Two electrons in an elliptic quantum dot in a magnetic field

Two electrons in a trap with frequencies 1 and 1.2, and a magnetic field of cyclotron frequency 1.5, have the relative Hamiltonian H = p² + ¼[1.5625x² + 2.0025y²] − 0.75L + λ/r on ℝ², in oscillator units, with λ = 6 and L the angular momentum. E₁ ≤ E₂ ≤ … are its triplet levels that are odd under inversion.

Bounds, including ρ, are rounded outwards (lower ones down, upper ones up), and the starting bound on E₁₀ is lowered by a further 0.001. Gaps come from the printed numbers.

At λ = 0 the modes have frequencies ½[√(2.2² + 1.5²) ∓ √(0.2² + 1.5²)], so the levels 0.574715(i + ½) + 2.087990(j + ½), with i + j odd, begin with 1.9061 at (1, 0), 3.0555 at (3, 0), 3.4193 at (0, 1), 4.2049 at (5, 0), 4.5688 at (2, 1), 5.3544 at (7, 0), 5.7182 at (4, 1), 6.0820 at (1, 2), 6.5038 at (9, 0) and 6.8676 at (6, 1). The tangent 6/r ≥ 9/2.37 − 3r²/2.37³ takes 0.90144 off each squared trap frequency, leaving modes 0.1360 and 1.6937. So E₁ ≥ 4.848 from 3.7975 + 1.5 × 0.1360 + 0.5 × 1.6937 and E₂ ≥ 5.120 from 3.7975 + 3.5 × 0.1360 + 0.5 × 1.6937.

Trial functions are rᵏ exp(ilθ) exp(−0.325r²), with θ the angle from the x axis and |l| ≤ k ≤ D. H sends rᵏ to (l² − k²)rᵏ⁻² + λrᵏ⁻¹ + (1.3k + 1.3 − 0.75l)rᵏ + (0.078125 − 0.11 cos²θ)rᵏ⁺², and between l = −1, 1 and 3, cos²θ has diagonal 1/2, 1/2, 1/2 and couplings 1/4 and 1/4.

Levels rise with λ, and if Eₙ₊₁ ≥ ρ, a state with mean η < ρ and variance σ² proves Eₙ ≥ η − σ²/(ρ − η). So start from E₁₀ ≥ 6.866, and raise λ while the Ritz value of E₉ (D = 28) stays under that.
λ | Ritz values just below η | η − σ²/(ρ − η) | from here on
0.9 | 5.12, 5.63, 6.10, 6.64 | 6.7449 − (3.3×10⁻¹⁵)/(6.866 − 6.7449) | E₉ ≥ 6.744
1 | 4.56, 5.18, 5.66, 6.14 | 6.69702 − (4.35×10⁻²³)/(6.744 − 6.69702) | E₈ ≥ 6.697
2.2 | 4.88, 4.98, 5.86, 6.02 | 6.6421 − (3.1×10⁻²¹)/(6.697 − 6.6421) | E₇ ≥ 6.642
3.6 | 4.63, 5.46, 5.69, 6.43 | 6.6020 − (6.6×10⁻²³)/(6.642 − 6.6020) | E₆ ≥ 6.601
4 | 4.35, 4.80, 5.60, 5.91 | 6.5503 − (1.7×10⁻¹⁷)/(6.601 − 6.5503) | E₅ ≥ 6.55
5.1 | 4.91, 5.27, 5.97 | 6.4984 − (2.9×10⁻²³)/(6.55 − 6.4984) | E₄ ≥ 6.498

At λ = 6, take ρ = 6.498. On the lowest three Ritz vectors, each negative eigenvalue μ of H − ρ against (H − ρ)² gives one of Lehmann's lower bounds ρ + 1/μ, from E₃ down. E₁'s gap is relative to its Coulomb shift 3.42.
D | functions | E₃ | E₂ | E₁ | σ² for E₁ | gap | time
4 | 12 | [5.66, 6.96] | [5.32, 5.72] | ≤ 5.344 | 0.016 | – | 10 ms
6 | 24 | [5.75, 6.38] | [5.600, 5.663] | [5.3235, 5.3278] | 0.0016 | 0.13% | 10 ms
8 | 40 | [6.223, 6.286] | [5.65738, 5.65804] | [5.326788, 5.326859] | 7.7×10⁻⁵ | 0.0021% | 20 ms
12 | 84 | [6.27750, 6.27767] | [5.65782933, 5.65782988] | [5.326830342, 5.326830381] | 4.5×10⁻⁸ | 1.1×10⁻⁶% | 40 ms
Neither 3.0555 nor 5.120 could have served as Temple's ρ for E₁. E₁'s trial state has weights 0.0059, 0.6569, 0.3174, 0.0193, 0.0005 in l = −1, 1, 3, 5, 7, and under 0.0001 in each other l.